BH₃⁷⁺ as two crossed pairs: a two-sided bound from Temple's inequality, with the next level bounded by Sturmians

An electron moves around these fixed nuclei, with positions (x, y, z) in bohr:
  1: charge 5 at (0.008, 0, 0.009)
  2: charge 1 at (−0.242, 0.25, −0.593)
  3: charge 1 at (−0.242, −0.25, −0.593)
  4: charge 1 at (−0.492, 0, 0.009)
E is the ground-state energy. In atomic units, without the constant repulsion between the nuclei, H = −∇²/2 + V, where V is the sum over the nuclei of −(charge)/(distance from the nucleus). Write Δ for ∇².
A variational calculation with many Gaussians gives E ≈ −17.432 (computed). It guides the search, but the proof does not rely on it. The task is to bound E from both sides, without a basis set. Proved bounds are rounded outwards at each step, and the window comes from the printed bounds.

Let E₁ be the next level among states that are even in y, as the lowest one is. On these states (H − E)(H − E₁) ≥ 0, as no level lies between. For a trial state with mean ⟨H⟩ < E₁ and variance σ² = ⟨H²⟩ − ⟨H⟩², that gives
  ⟨H⟩ − σ²/(E₁ − ⟨H⟩) ≤ E ≤ ⟨H⟩ (Temple's inequality).
E₁ may be replaced by a proved lower bound that is still above ⟨H⟩, but not by a variational estimate, which is too high. So first bound E₁ from below.

Let T = (k² − ∇²)/2. By the Birman–Schwinger principle, H has as many levels below −k²/2 as −kT⁻¹V has eigenvalues above k. For one nucleus of charge Z, that operator's eigenvalues are Z/n, and its eigenfunctions are the Sturmians of shell n, which are hydrogen-like orbitals that all have the exponent k. Keep the shells n ≤ N on each nucleus, and raise its other eigenvalues to Z/(N + 1). In the inner product ⟨f|T|g⟩, that gives
  −kT⁻¹V ≤ C + F,
where the number C is the sum of Z/(N + 1) over the nuclei, and F is the sum of Z(1/n − 1/(N + 1)) times the projection on each shell that is kept. F has finite rank, so its eigenvalues are those of a small matrix of the Sturmians' overlaps. These are polynomials times exponentials, such as (1 + kR) exp(−kR) for two 1s Sturmians a distance R apart. If C plus F's second largest eigenvalue on these states is at most k, then E₁ ≥ −k²/2. Each step tries one more shell on each group of nuclei, up to N = 3, and keeps the best if it gains enough. Here are the smallest such k, rounded up, as shells are added, where N is listed for the groups of nuclei {1}, {2, 3} and {4}:
  N | size of the matrix | C | k | F's two largest eigenvalues | −k²/2, rounded down
  1, 1, 1 | 3 | 4.000 | 4.65 | 2.604, 0.646 | −10.9
  2, 1, 1 | 6 | 3.167 | 4.42 | 3.455, 1.250 | −9.8 (kept)
  1, 2, 1 | 7 | 3.667 | 4.56 | 2.719, 0.885 | −10.4
  1, 1, 2 | 6 | 3.833 | 4.54 | 2.709, 0.705 | −10.4
  3, 1, 1 | 12 | 2.750 | 4.41 | 3.872, 1.652 | −9.8
  2, 2, 1 | 10 | 2.833 | 4.28 | 3.596, 1.446 | −9.2 (kept)
  2, 1, 2 | 9 | 3.000 | 4.34 | 3.565, 1.337 | −9.5
One more step, not shown, raises the bound by less than 5% of its distance from the computed E, so it is not kept. At k = 4.28, the condition was verified in interval arithmetic, which proves E₁ ≥ −9.2.

Terms that are alike share a coefficient, and are written as sums:
  Σ is over all the nuclei
  Σ_A is over nucleus 1
  Σ_C is over nucleus 4
  Σ_K is over the pair (1, 4), 0.50 apart
  Σ_L is over the pair (2, 3), 0.50 apart
  Σ_M is over the pairs (1, 2) and (1, 3), 0.70 apart
  Σ_N is over the pairs (2, 4) and (3, 4), 0.70 apart
  Σ_U is over the triples (1, 2, 4) and (1, 3, 4)
Inside a sum, a, b and d are the electron's distances from the first, second and third nucleus. So |∇a| = 1 and Δa = 2/a, and c = ∇a·∇b is the cosine of the angle between the directions to the two nuclei. Also r² = x² + y² + z².

Now take ψ = P, with P a combination of Slater-like functions, so that Hψ = VP − ΔP/2. The variance is the mean square of Hψ/ψ − ⟨H⟩, the deviation of the local energy. The tables of regions show where that is large, but do not steer the search. Each round scans a fixed list of functions, with exponents and constants sized from the variational calculation, skipping any that are nearly combinations of those in use. Of the candidates that do not raise ⟨H⟩ too far, it keeps the one that gives the least σ². The others shown are sampled afterwards, favouring a low σ² or ⟨H⟩ but leaving out near-ties with the one kept. These rounds are only computed, and the last state is then treated rigorously.

Using the computed E, draw an exponent at random near 0.9√(−2E), and round it. Start with equal orbitals on all the nuclei, P = Σ(exp(−5.2a)).
Then ⟨H⟩ ≈ −11.42 and σ² ≈ 220. Temple's correction is about 220/2.2 ≈ 100.

Round 1. The variance comes from these regions:
  region | probability | share of σ² | mean deviation there
  within 0.2 of nucleus 1 | 7% | 5% | −12
  within 0.2 of nucleus 2 or 3 | 15% | 58% | 17
  within 0.2 of nucleus 4 | 7% | 26% | 15
  in between | 63% | 10% | −4
  over 0.5 from every nucleus | 8% | 1% | −4.1
Some of the candidates have these Laplacians:
  f = Σ_M(exp(−5.2a)/(1 + b)), Δf = Σ_M((−10.4/(a(1 + b)) + 27.04/(1 + b) − 2/(b(1 + b)²) + 10.4c/(1 + b)² + 2/(1 + b)³) exp(−5.2a)).
  f = Σ_M(exp(−5.2a)/(0.3 + b)), Δf = Σ_M((−10.4/(a(0.3 + b)) + 27.04/(0.3 + b) − 2/(b(0.3 + b)²) + 10.4c/(0.3 + b)² + 2/(0.3 + b)³) exp(−5.2a)).
  f = Σ_L(b exp(−5.2a) + a exp(−5.2b)), Δf = Σ_L((2/b − 10.4b/a + 27.04b − 10.4c) exp(−5.2a) + (2/a − 10.4a/b + 27.04a − 10.4c) exp(−5.2b)).
  f = Σ_N((a² − b²) exp(−10a)), Δf = Σ_N((−60a + 20b²/a + 100a² − 100b² + 40bc) exp(−10a)).
  f = Σ_A(exp(−5.2a)), Δf = Σ_A((27.04 − 10.4/a) exp(−5.2a)).
With the coefficients that minimize σ² for each of the 90 candidates, the results include:
  function | its coefficient | ⟨H⟩ | σ²
  Σ_M(exp(−5.2a)/(1 + b)) | 44 | −17.36 | 2.75
  Σ_M(exp(−5.2a)/(0.3 + b)) | 34 | −17.20 | 7.73
  Σ_L(b exp(−5.2a) + a exp(−5.2b)) | −0.73 | −12.22 | 212
  Σ_N((a² − b²) exp(−10a)) | 1.1 | −12.62 | 115
  Σ_A(exp(−5.2a)) | 55 | −17.34 | 2.16
Keep Σ_A(exp(−5.2a)). Rounded, P = Σ(exp(−5.2a)) + 50 Σ_A(exp(−5.2a)).
Then ⟨H⟩ ≈ −17.35 and σ² ≈ 2.2. Temple's correction is about 2.2/8.2 ≈ 0.27.

Round 2. The variance comes from these regions:
  region | probability | share of σ² | mean deviation there
  within 0.2 of nucleus 1 | 34% | 39% | 0.6
  within 0.2 of nucleus 2 or 3 | under 0.5% | 7% | 1
  within 0.2 of nucleus 4 | 1% | 7% | −3.2
  in between | 58% | 43% | −0.4
  over 0.5 from every nucleus | 7% | 4% | 0.9
Some of the candidates have these Laplacians:
  f = exp(−5.2√(0.05 + r²)), Δf = (27.04r²/(0.05 + r²) + 5.2r²/((0.05 + r²)√(0.05 + r²)) − 15.6/√(0.05 + r²)) exp(−5.2√(0.05 + r²)).
  f = Σ_M(ab exp(−5a − 5b)), Δf = Σ_M((2a/b + 2b/a − 10a(2 + c) − 10b(2 + c) + 2c + 50ab(1 + c)) exp(−5a − 5b)).
  f = Σ_L(b² exp(−5.2a) + a² exp(−5.2b)), Δf = Σ_L((6 − 10.4b²/a + 27.04b² − 20.8bc) exp(−5.2a) + (6 − 10.4a²/b + 27.04a² − 20.8ac) exp(−5.2b)).
  f = Σ_N(a² exp(−5.2b)), Δf = Σ_N((6 − 10.4a²/b + 27.04a² − 20.8ac) exp(−5.2b)).
With the coefficients that minimize σ² for each of the 89 candidates, the results include:
  function | its coefficient | ⟨H⟩ | σ²
  Σ_U(exp(−1.8a − 1.8b − 1.8d)) | 47 | −17.410 | 0.426
  exp(−5.2√(0.05 + r²)) | 7.5 | −17.351 | 1.28
  Σ_M(ab exp(−5a − 5b)) | 180 | −17.390 | 0.842
  Σ_L(b² exp(−5.2a) + a² exp(−5.2b)) | −1.4 | −17.345 | 2.08
  Σ_N(a² exp(−5.2b)) | 0.56 | −17.342 | 2.12
Keep Σ_U(exp(−1.8a − 1.8b − 1.8d)). Rounded, P = Σ(exp(−5.2a)) + 220 Σ_A(exp(−5.2a)) + 50 Σ_U(exp(−1.8a − 1.8b − 1.8d)).
Then ⟨H⟩ ≈ −17.409 and σ² ≈ 0.43. Temple's correction is about 0.43/8.2 ≈ 0.052.

Round 3. The variance comes from these regions:
  region | probability | share of σ² | mean deviation there
  within 0.2 of nucleus 1 | 31% | 22% | −0.4
  within 0.2 of nucleus 2 or 3 | 1% | 1% | 0.2
  within 0.2 of nucleus 4 | 2% | 4% | −0.1
  in between | 59% | 53% | 0.1
  over 0.5 from every nucleus | 7% | 20% | 1.0
Some of the candidates have these Laplacians:
  f = Σ_L(exp(−2.6a − 5.2b) + exp(−5.2a − 2.6b)), Δf = Σ_L((−5.2/a − 10.4/b + 6.76(5 + 4c)) exp(−2.6a − 5.2b) + (−10.4/a − 5.2/b + 6.76(5 + 4c)) exp(−5.2a − 2.6b)).
  f = Σ_N(exp(−7.5a − 7.5b)), Δf = Σ_N((−15/a − 15/b + 112.5(1 + c)) exp(−7.5a − 7.5b)).
  f = Σ_K(b² exp(−5.2a)), Δf = Σ_K((6 − 10.4b²/a + 27.04b² − 20.8bc) exp(−5.2a)).
  f = Σ_K((a + b)² exp(−2.6a − 2.6b)), Δf = Σ_K((4(a + b)/a − 5.2(a + b)²/a + 4(a + b)/b − 5.2(a + b)²/b + 4(1 + c) − 20.8(1 + c)(a + b) + 13.52(1 + c)(a + b)²) exp(−2.6a − 2.6b)).
  f = Σ_N(b exp(−5.2a)), Δf = Σ_N((2/b − 10.4b/a + 27.04b − 10.4c) exp(−5.2a)).
With the coefficients that minimize σ² for each of the 88 candidates, the results include:
  function | its coefficient | ⟨H⟩ | σ²
  Σ_L(exp(−2.6a − 5.2b) + exp(−5.2a − 2.6b)) | no gain (meaning under about 1%)
  Σ_N(exp(−7.5a − 7.5b)) | −49 | −17.410 | 0.412
  Σ_K(b² exp(−5.2a)) | −27 | −17.422 | 0.226
  Σ_K((a + b)² exp(−2.6a − 2.6b)) | −25 | −17.422 | 0.283
  Σ_N(b exp(−5.2a)) | no gain
  Σ_M(exp(−5.2a)/(1 + b)) | 43 | −17.421 | 0.259
Keep Σ_K(b² exp(−5.2a)). Rounded, P = Σ(exp(−5.2a)) + 200 Σ_A(exp(−5.2a)) + 40 Σ_U(exp(−1.8a − 1.8b − 1.8d)) − 30 Σ_K(b² exp(−5.2a)).
Then ⟨H⟩ ≈ −17.422 and σ² ≈ 0.23. Temple's correction is about 0.23/8.2 ≈ 0.028.

Round 4. The variance comes from these regions:
  region | probability | share of σ² | mean deviation there
  within 0.2 of nucleus 1 | 32% | 21% | −0.03
  within 0.2 of nucleus 2 or 3 | 1% | 1% | 0.1
  within 0.2 of nucleus 4 | 2% | 8% | −0.1
  in between | 59% | 62% | −0.02
  over 0.5 from every nucleus | 6% | 8% | 0.3
Some of the candidates have these Laplacians:
  f = Σ_L(ab exp(−2.6a − 2.6b)), Δf = Σ_L((2a/b + 2b/a − 5.2a(2 + c) − 5.2b(2 + c) + 2c + 13.52ab(1 + c)) exp(−2.6a − 2.6b)).
  f = Σ_N(ab exp(−7.5a − 7.5b)), Δf = Σ_N((2a/b + 2b/a − 15a(2 + c) − 15b(2 + c) + 2c + 112.5ab(1 + c)) exp(−7.5a − 7.5b)).
  f = Σ_C(a² exp(−15a)), Δf = Σ_C((6 − 90a + 225a²) exp(−15a)).
  f = Σ_M((a − b) exp(−5.2a)), Δf = Σ_M((2/a − 10.4(a − b)/a − 2/b + 10.4(c − 1) + 27.04(a − b)) exp(−5.2a)).
  f = Σ_A(exp(−15a)), Δf = Σ_A((225 − 30/a) exp(−15a)).
With the coefficients that minimize σ² for each of the 87 candidates, the results include:
  function | its coefficient | ⟨H⟩ | σ²
  Σ_L(ab exp(−2.6a − 2.6b)) | −8.3 | −17.4223 | 0.223
  Σ_N(ab exp(−7.5a − 7.5b)) | −9800 | −17.4236 | 0.170
  Σ_C(a² exp(−15a)) | −61 | −17.4220 | 0.223
  Σ_M((a − b) exp(−5.2a)) | 5.7 | −17.4272 | 0.129
  Σ_A(exp(−15a)) | −1.2 | −17.4231 | 0.193
Keep Σ_M((a − b) exp(−5.2a)). Rounded, P = Σ(exp(−5.2a)) + 130 Σ_A(exp(−5.2a)) + 18 Σ_U(exp(−1.8a − 1.8b − 1.8d)) − 18 Σ_K(b² exp(−5.2a)) + 6 Σ_M((a − b) exp(−5.2a)).
Then ⟨H⟩ ≈ −17.427 and σ² ≈ 0.13. Temple's correction is about 0.13/8.2 ≈ 0.016.

Round 5. The variance comes from these regions:
  region | probability | share of σ² | mean deviation there
  within 0.2 of nucleus 1 | 32% | 16% | −0.08
  within 0.2 of nucleus 2 or 3 | 1% | 6% | 0.2
  within 0.2 of nucleus 4 | 2% | 19% | −0.7
  in between | 59% | 47% | 0.02
  over 0.5 from every nucleus | 6% | 12% | 0.4
Some of the candidates have these Laplacians:
  f = Σ_K(ab exp(−2.6a − 2.6b)), Δf = Σ_K((2a/b + 2b/a − 5.2a(2 + c) − 5.2b(2 + c) + 2c + 13.52ab(1 + c)) exp(−2.6a − 2.6b)).
  f = Σ_M(exp(−7.5a − 7.5b)), Δf = Σ_M((−15/a − 15/b + 112.5(1 + c)) exp(−7.5a − 7.5b)).
With the coefficients that minimize σ² for each of the 86 candidates, the results include:
  function | its coefficient | ⟨H⟩ | σ²
  Σ_L(b exp(−5.2a) + a exp(−5.2b)) | −0.99 | −17.4277 | 0.109
  Σ_K((a + b)² exp(−2.6a − 2.6b)) | −6.9 | −17.4295 | 0.0815
  Σ_K(ab exp(−2.6a − 2.6b)) | −29 | −17.4296 | 0.0778
  Σ_M(exp(−7.5a − 7.5b)) | no gain
Keep Σ_K(ab exp(−2.6a − 2.6b)). Rounded, P = Σ(exp(−5.2a)) + 170 Σ_A(exp(−5.2a)) + 26 Σ_U(exp(−1.8a − 1.8b − 1.8d)) − 18 Σ_K(b² exp(−5.2a)) + 8.7 Σ_M((a − b) exp(−5.2a)) − 30 Σ_K(ab exp(−2.6a − 2.6b)).
Then ⟨H⟩ ≈ −17.4297 and σ² ≈ 0.079. Temple's correction is about 0.079/8.2 ≈ 0.0096.

Round 6. The variance comes from these regions:
  region | probability | share of σ² | mean deviation there
  within 0.2 of nucleus 1 | 32% | 14% | within ±0.005
  within 0.2 of nucleus 2 or 3 | 1% | 4% | −0.2
  within 0.2 of nucleus 4 | 2% | 14% | −0.2
  in between | 59% | 60% | 0.01
  over 0.5 from every nucleus | 6% | 8% | 0.03
Some of the candidates have these Laplacians:
  f = Σ_M((a² − b²) exp(−10a)), Δf = Σ_M((−60a + 20b²/a + 100a² − 100b² + 40bc) exp(−10a)).
  f = Σ_K(exp(−5a − 5b)), Δf = Σ_K((−10/a − 10/b + 50 + 50c) exp(−5a − 5b)).
  f = Σ_N(ab exp(−5a − 5b)), Δf = Σ_N((2a/b + 2b/a − 10a(2 + c) − 10b(2 + c) + 2c + 50ab(1 + c)) exp(−5a − 5b)).
With the coefficients that minimize σ² for each of the 85 candidates, the results include:
  function | its coefficient | ⟨H⟩ | σ²
  Σ_K((a + b)² exp(−2.6a − 2.6b)) | no gain
  Σ_M((a² − b²) exp(−10a)) | −2.2 | −17.4302 | 0.0676
  Σ_K(exp(−5a − 5b)) | 8.2 | −17.4297 | 0.0691
  Σ_N(exp(−7.5a − 7.5b)) | −47 | −17.4299 | 0.0637
  Σ_N(ab exp(−5a − 5b)) | −65 | −17.4297 | 0.0750
  Σ_L(b² exp(−5.2a) + a² exp(−5.2b)) | −0.56 | −17.4297 | 0.0769
Keep Σ_N(exp(−7.5a − 7.5b)). Rounded, P = Σ(exp(−5.2a)) + 140 Σ_A(exp(−5.2a)) + 23 Σ_U(exp(−1.8a − 1.8b − 1.8d)) − 14 Σ_K(b² exp(−5.2a)) + 7 Σ_M((a − b) exp(−5.2a)) − 30 Σ_K(ab exp(−2.6a − 2.6b)) − 50 Σ_N(exp(−7.5a − 7.5b)).
Then ⟨H⟩ ≈ −17.4300 and σ² ≈ 0.065. Temple's correction is about 0.065/8.2 ≈ 0.0079.
One more round finds a smaller σ², but it is below the search's preset floor on σ², so that state is not kept, and the search stops.

For the last state kept, integration with interval arithmetic on boxes, with separate bounds at the nuclei and far away, gives −17.43070 ≤ ⟨H⟩ ≤ −17.42937 and σ² ≤ 0.0653. Temple's correction is at most 0.0653/8.22 ≤ 0.00795, which proves −17.43865 ≤ E ≤ −17.42937, a window of 0.0093.